Bounds on ground-state correlations in the Emery model on the CuO₂ plane

Spin-½ holes move on an infinite two-dimensional lattice with sites A, B and C in each cell. A is copper, and the rest oxygen. Each cell's bonds, with the far end's cell offset in brackets, are A–B, A–C, B–A(1,0), C–A(0,1). Coordination numbers are 4 for A, and 2 for B and C.

  H = Σ_bonds [−t T_ij + V n_i n_j] + Σ_sites [U d_i + ε n_i],

with T_ij = Σ_σ (c†_iσ c_jσ + h.c.), n_i = n_i↑ + n_i↓ and d_i = n_i↑ n_i↓. Here t = 1 and V = 1; U = 10, ε = 0 on A; U = 4, ε = 4 on B and C. There are n = 1/3 holes per site, or 1 per cell, and e is the ground-state energy per site. What can be proved about ⟨d(A00)⟩ and ⟨n(B00)⟩ and about other local means, in any ground state averaged over the translations and point symmetries of H? Sites are named by position, so B10 is site B of cell (1,0).

Bounds and proved ranges are rounded outwards (lower ends down, upper ends up), and a tiny safety margin can shift even round values. Percentages and ratios come from the printed numbers.

Averaging also over spin rotations changes none of the means bounded here. The state's expectation values (moments) have the given density, and obey four more kinds of constraint. Minimizing and maximizing a mean over all symmetric moments that do so is a semidefinite program, whose dual certifies the range.

Positivity: ⟨O†O⟩ ≥ 0 for every O on one bond, and for all linear combinations of the following. Operators are taken from windows: those of radius 0 to 3, counted in bonds, around the sites A00 B00 hold 2, 6, 12 and 24 sites. The largest supplies c_i; b_i. That of radius 1 supplies S_i; {n_i, n_i²}; c_i c_i; c†_i c_j; c_i c_j; ñ_i c_j; S_i c_j; c†_i c_j c_j; S_i S_j; S_i c_l. Here a pair i, j is a bond; l is two bonds from i; ñ_i = n_i − 1; b_iσ = (2n_i,−σ − 1)c_iσ; S is the spin. Adjoints and all spin components are included. Positivity is also imposed for all O on the sites A00 B00 C00, A00 B00 A10 and B00 A10 B10. These involve 796 moments and give e ≥ −0.2532.

Energy: a ground state lies below every trial state. Uncorrelated sites, filled at random so as to minimize just the on-site terms, have energy 0. A Hartree–Fock state in a doubled cell (local spins up to 0.44, hardly any net spin) gives e ≤ −0.2400. Separate strips holding 15/16 of the bonds, in matrix-product states of bond dimension 50, give e ≤ −0.2247. So the moments' energy is held below −0.2400.

Stationarity: ⟨[H, O]⟩ = 0 for every number-conserving O. A search among O of low degree gave 16 independent equations with no new moments, raising the bound to −0.2531. An example follows. We write X_ij = Σ_σ (c†_iσ c_jσ + h.c.) n_i,−σ.
O = Σ_σ c†_iσ c_jσ − h.c., with i = B10, j = A10, gives after merging equivalent terms
  −2⟨n(A10)⟩ + 2⟨n(B10)⟩ + 4⟨T(A10,B10)⟩ − 9⟨X(A10,B10)⟩ + 3⟨X(B10,A10)⟩ + 2⟨T(B10,C10)⟩ − ⟨T(A10,A20)⟩ + ⟨T(B00,B10)⟩ − 2⟨n(B10) T(A10,C10)⟩ + ⟨n(A10) T(B10,A20)⟩ − ⟨n(B00) T(A10,B10)⟩ = 0.
Without stationarity, the moments found at the lowest and highest ⟨d(A00)⟩ make it 0.21 and −0.18.

Stability: the state is a ground state of H − μN for some chemical potential μ, so ⟨O†[H − μN, O]⟩ ≥ 0. This is imposed for linear combinations of one-site operators from the window of radius 1. Since μ is unknown, they have to conserve N. For Hermitian O it is the sum rule ⟨[O, [H, O]]⟩ ≥ 0:
  O = d(A00) gives 4⟨X(A00,B00)⟩ ≥ 0;
  O = n(A00) gives 4⟨T(A00,B00)⟩ ≥ 0.

The table has the proved ranges as constraints are added, and then as some are weakened again.
constraints | ⟨d(A00)⟩ | ⟨n(B00)⟩ | seconds
single bonds and energy | 0.0000 to 0.0687 | 0.0102 to 0.2631 | <0.1
positivity and energy | 0.0000 to 0.0121 | 0.0408 to 0.1010 | 7
+ stationarity | 0.0002 to 0.0070 | 0.0565 to 0.0775 | 7
+ stability | 0.0002 to 0.0070 | 0.0565 to 0.0775 | 7
no energy ceiling | 0.0000 to 0.3425 | 0.0442 to 0.5001 | 5
no energy ceiling and no stability | 0.0000 to 0.4086 | 0.0363 to 0.5001 | 5
For ⟨d(A00)⟩, stationarity narrows the range by 44%. With no ceiling it is 50 times as wide, and there stability cuts 16% of the range. For ⟨n(B00)⟩, stationarity narrows the range by 65%. With no ceiling it is 22 times as wide.

With all constraints, and P_ij = c†_i↑ c†_i↓ c_j↓ c_j↑ + h.c., the proved ranges are these, beside uncertified values.
mean | bonds apart | proved range | best trial state
⟨n(B00)⟩ | 0 | 0.0565 to 0.0775 | 0.0585
⟨n(A00)⟩ | 0 | 0.845 to 0.887 | 0.883
⟨d(A00)⟩ | 0 | 0.0002 to 0.0070 | 0.0012
⟨d(B00)⟩ | 0 | 0.0000 to 0.0029 | 0.0009
⟨T(A00,B00)⟩ | 1 | 0.320 to 0.382 | 0.328
⟨T(B00,C00)⟩ | 2 | 0.047 to 0.100 | 0.060
⟨T(B00,B10)⟩ | 2 | 0.041 to 0.111 | 0.060
⟨T(A00,A10)⟩ | 2 | 0.024 to 0.292 | 0.069
⟨S(A00)·S(B00)⟩ | 1 | −0.023 to 0.004 | −0.007
⟨S(B00)·S(C00)⟩ | 2 | −0.009 to 0.004 | −0.0002
⟨S(B00)·S(B10)⟩ | 2 | −0.013 to 0.005 | −0.0002
⟨S(A00)·S(A10)⟩ | 2 | −0.578 to 0.148 | −0.193
⟨n(A00) n(B00)⟩ | 1 | 0.023 to 0.035 | 0.026
⟨n(A00) n(A10)⟩ | 2 | 0.699 to 0.799 | 0.779
⟨n(B00) n(C00)⟩ | 2 | 0.000 to 0.020 | 0.003
⟨P(A00,B00)⟩ | 1 | −0.0012 to 0.0047 | 0.0011

The sign of the spin correlation is left open for ⟨S(A00)·S(B00)⟩, ⟨S(B00)·S(C00)⟩, ⟨S(B00)·S(B10)⟩ and ⟨S(A00)·S(A10)⟩. The ranges prove, for instance, ⟨n(A00)⟩ > ⟨n(B00)⟩ and ⟨n(A00) n(A10)⟩ > ⟨n(B00) n(C00)⟩. The energy itself is known to 5.5% of the 0.2400 gained over the uncorrelated sites: −0.2531 ≤ e ≤ −0.2400.